Barta bounds for the 3pσ level of SN²²⁺ at R = 0.5

An electron in ℝ³ has H = −½Δ − 16/r_A − 7/r_B in atomic units, with A and B fixed 0.5 apart. With ξ = (r_A+r_B)/0.5 and η = (r_B−r_A)/0.5, 3pσ is f(ξ)g(η), where f has one node and g has one node. We enclose its energy E without any integral.

Bounds are rounded outwards (lower ones down, upper ones up). Gaps come from the printed bounds.

For E = −8p², 2r_Ar_B(H−E) acts on fg as the sum of
X = −(ξ²−1)∂² − 2ξ∂ + p²(ξ²−1) − 11.5ξ and Y = −(1−η²)∂² + 2η∂ + p²(1−η²) − 4.5η.
X's second eigenvalue α and Y's second β grow with p and cancel at 3pσ, so α + β ≥ 0 at some p proves E ≥ −8p². Barta's inequality, applied between the nodes, keeps them within the ranges of Xf/f and Yg/g for trial functions with the right numbers of nodes. These ratios have poles unless Xf and Yg vanish at the nodes.

From below, take p = 1.821, t = (ξ−1)/(ξ+1) in [0,1), and f = (ξ+1)^(2.158) e^(−1.821ξ)h(t). Then Xf/f has the term (3.642×3.158 − 11.5)ξ ≥ 0.001436, and the rest is −10.0174 − 4.6570t − [t(1−t)²h″ + (1 − 4.968t − 3.316t²)h′]/h. Put h = (t−0.1855)exp(∫v dt) with v = ℓ + (t−0.1855)(−0.019), where ℓ ≈ 0.1449 has the least degree that makes Xf vanish at 0.1855. That makes the rest
−4.7750 − 0.0236t + 0.0437t² − 0.0397t³ + 0.0064t⁴ − 0.0004t⁵,
which runs from −4.7750 at t = 0 to −4.7886 at 1. Adding the ξ term's 0.001436, α ≥ −4.788.
Put g = (η−0.693)exp(∫v dη) with v = ℓ + (η−0.693)(0.354 − 0.175η), where ℓ ≈ 1.3333 has the least degree that makes Yg vanish at 0.693. Then Yg/g = 3.3160 − 4.5η − 3.3160η² − (1−η²)(1.6590 + 0.6842η − 0.1549η² − 0.1663η³ + 0.0306η⁴) + 2η(1.0880 + 0.4753η − 0.175η²) − (−3.1400 − 3.0167η − 0.708η² + 0.35η³), the last bracket coming from differentiating the factor (η−0.693). That is
4.7970 + 0.0085η + 0.1565η² + 0.1506η³ − 0.1855η⁴ − 0.1663η⁵ + 0.0306η⁶,
whose turning and end values are 4.8059 at η = −1, 4.7988 at −0.87, 4.8071 at −0.50, 4.7969 at −0.03, 4.8626 at 0.72 and 4.7912 at 1. So β ≥ 4.791, α + β ≥ 0.003, and E ≥ −8(1.821)² ≥ −26.529. Here and below, coefficients are shown rounded, but each step and value uses the exact ones.

From above, take p = 1.81, and f = (ξ+1)^(2.17) e^(−1.81ξ)h(t). Then Xf/f has the term (3.62×3.17 − 11.5)ξ ≤ −0.0246, and the rest is −10.0254 − 4.7089t − [t(1−t)²h″ + (1 − 4.9t − 3.34t²)h′]/h. Put h = (t−0.188)exp(∫v dt) with v = ℓ + (t−0.188)(−0.02), where ℓ ≈ 0.1583 has the least degree that makes Xf vanish at 0.188. That makes the rest
−4.8683 + 0.0528t + 0.0657t² − 0.0464t³ + 0.0073t⁴ − 0.0004t⁵,
which runs from −4.8683 at t = 0 to −4.7894 at 1. Adding the ξ term's −0.0246, α ≤ −4.814.
Put g = (η−0.69)exp(∫v dη) with v = ℓ + (η−0.69)(0.35 − 0.17η), where ℓ ≈ 1.3170 has the least degree that makes Yg vanish at 0.69. Then Yg/g = 3.2761 − 4.5η − 3.2761η² − (1−η²)(1.6241 + 0.6652η − 0.1473η² − 0.1589η³ + 0.0289η⁴) + 2η(1.0755 + 0.4673η − 0.17η²) − (−3.1175 − 2.9741η − 0.7η² + 0.34η³)
= 4.7695 − 0.0400η + 0.1299η² + 0.1441η³ − 0.1762η⁴ − 0.1589η⁵ + 0.0289η⁶,
whose turning and end values are 4.8069 at η = −1, 4.7983 at −0.83, 4.8001 at −0.62, 4.7668 at 0.13, 4.7903 at 0.65 and 4.6973 at 1. So β ≤ 4.807, α + β ≤ −0.007, and E ≤ −8(1.81)² ≤ −26.20.

At p = 1.821, α's floor −4.788 becomes −6.75 with the node 0.1855 at 0.1755, −5.30 with the node 0.1855 at 0.1955 and −4.785 without the coefficient −0.019. At p = 1.821, β's floor 4.791 becomes 3.42 with the node 0.693 at 0.643, 4.17 with the node 0.693 at 0.743, 3.60 without the coefficient 0.354 and 4.21 without the coefficient −0.175. A floor can rise here because the certificate's numbers were rounded. Without (ξ+1)^(2.158), Xf/f would fall like −7.858ξ and give no bound.

Tuning p, the nodes and the polynomials in the two exponents, of the listed degrees in t and η, gives these bounds on E. It starts from a fit to the finite-difference results below. The slack is how far the floors lie under α and β at the true p.
degrees | lower | upper | gap/(−E) | slack under α, β | time
1, 1 | −30.3 | −25.0 | 20% | 0.008, 1 | 60 ms
1, 2 | −27.1 | −26.0 | 4.2% | 0.008, 0.3 | 80 ms
2, 3 | −26.484 | −26.424 | 0.23% | 0.0008, 0.01 | 70 ms
2, 4 | −26.475 | −26.442 | 0.12% | 0.0008, 0.005 | 60 ms
3, 5 | −26.4643 | −26.4555 | 0.033% | 3×10⁻⁶, 0.002 | 70 ms
4, 7 | −26.46055 | −26.46019 | 0.0014% | <10⁻⁶, 0.0001 | 90 ms
5, 9 | −26.4603351 | −26.4603308 | 1.6×10⁻⁵% | <10⁻⁶, <10⁻⁶ | 0.1 s

Finite differences, uncertified, give E ≈ −26.4603 and α = −β ≈ −4.801, with f vanishing at t ≈ 0.186 and g vanishing at η ≈ 0.692.